Ground-state bootstrap of two planar rotors with chiral coupling

The angles φⱼ have period 2π, and nⱼ = −i ∂/∂φⱼ has no cut-off. H = n₁² + n₂² + V, with
  V = 2 cos 2φ₁ + 3 sin(φ₁ − φ₂) + 2 cos 2φ₂.
Bound the ground energy E₀ on both sides.

Bounds are rounded outwards (lower ones down, upper ones up). Gaps and growth factors come from the printed numbers.

The ground state is invariant under (φ₁, φ₂) → (−φ₁, −φ₂ + π), (φ₁, φ₂) → (φ₁ + π, φ₂ + π) and (φ₁, φ₂) → (φ₂, φ₁ + π). For an angle θ, write i[H, θ] = 2κm with [θ, m] = i, and V′ = i[m, V]. The stationarity of m sin tθ is the recursion 2κt⟨m cos tθ m⟩ = ⟨V′ sin tθ⟩ − ½κt³⟨cos tθ⟩. For instance, at t = 1:
  θ = 2φ₁: κ = 4, m = 0.5n₁, V′ = −2 sin 2φ₁ + 1.5 cos(φ₁ − φ₂)
    ⟨m cos θ m⟩ = (−4 − 8⟨cos 2φ₁⟩ + 3⟨sin(φ₁ + φ₂)⟩ + 4⟨cos 4φ₁⟩ + 3⟨sin(3φ₁ − φ₂)⟩)/32
  θ = φ₁ − φ₂: κ = 2, m = 0.5n₁ − 0.5n₂, V′ = −2 sin 2φ₁ + 3 cos(φ₁ − φ₂) + 2 sin 2φ₂
    ⟨m cos θ m⟩ = −0.5⟨cos(φ₁ + φ₂)⟩ − 0.25⟨cos(φ₁ − φ₂)⟩ + 0.25⟨cos(3φ₁ − φ₂)⟩ + 0.375⟨sin(2φ₁ − 2φ₂)⟩ + 0.25⟨cos(φ₁ − 3φ₂)⟩

For a real periodic F, H is the local energy ε = (H exp F)/exp F plus a positive form in the operators ∂ⱼ − ∂ⱼF. Take
  F = −0.31 cos 2φ₁ − 0.67 sin(φ₁ − φ₂) − 0.31 cos 2φ₂
  ∂₁F = 0.62 sin 2φ₁ − 0.67 cos(φ₁ − φ₂)
  ∂₂F = 0.67 cos(φ₁ − φ₂) + 0.62 sin 2φ₂
  ε = −0.8333 + 0.76 cos 2φ₁ + 1.66 sin(φ₁ − φ₂) + 0.76 cos 2φ₂ + 0.1922 cos 4φ₁ + 0.4154 sin(3φ₁ − φ₂) − 0.4489 cos(2φ₁ − 2φ₂) + 0.4154 sin(φ₁ − 3φ₂) + 0.1922 cos 4φ₂
A sum of squares proves ε ≥ −2.44, so E₀ ≥ −2.44.

At level L, an operator O combines products of up to L of V's exponentials, and of up to L − 1 with one nⱼ. Every state has ⟨O†O⟩ ≥ 0, and the ground state is stationary and has ⟨O†[H, O]⟩ ≥ 0 too. The least and greatest ⟨H⟩ that they allow bound E₀, by exactly checked semidefinite duals. The gap is from the lower bound to the best trial energy, relative to the energy gained from V, −E₀ ≈ 1.99.

L | operators | lower, from ⟨O†O⟩ alone | lower | upper | gap | seconds
1 | 9 | −2.43 | −2.23 | none | 0.12 | 0.06
2 | 35 | −2.022 | −1.9967 | −0.56 | 0.0031 | 0.2
3 | 85 | −1.9962 | −1.990471 | −1.41 | 5.5×10⁻⁶ | 2

Trial states give E₀ ≤ −1.56 (a product state) and E₀ ≤ −1.990460 (all |nⱼ| ≤ 15). With constraints left out at level 2:

restriction | lower | distance from the best trial energy grows by
only multiples of one term's angle | −2.012 | ×3.5
⟨O†[H, O]⟩ ≥ 0 only at level 1, stationarity kept | −2.020 | ×4.7
no product of two exponentials | −2.040 | ×7.9
no new operator uses 2φ₁ or 2φ₂ | −2.10 | ×18
no new operator uses φ₁ − φ₂ | −2.043 | ×8.4

The constraints bound other means too. The last two columns are uncertified.

mean of | certified at level 2, with ⟨H⟩ ≤ the trial energy | an optimum of ⟨O†O⟩ ≥ 0 at level 1 | product state
sin(φ₁ − φ₂) | [−0.617, −0.586] | −0.59 | −0.49
cos 2φ₁ | [−0.303, −0.276] | −0.38 | −0.35
n₁² | [0.463, 0.511] | 0.43 | 0.66
n₁n₂ | [−0.276, −0.240] | −0.20 | 0 within 10⁻⁴

Second-order perturbation theory gives −3.25, which is provably too low. The harmonic approximation min V + ½Σω, with min V ≈ −5 and ω ≈ 3.58, 4.47, gives −0.975, which is provably too high.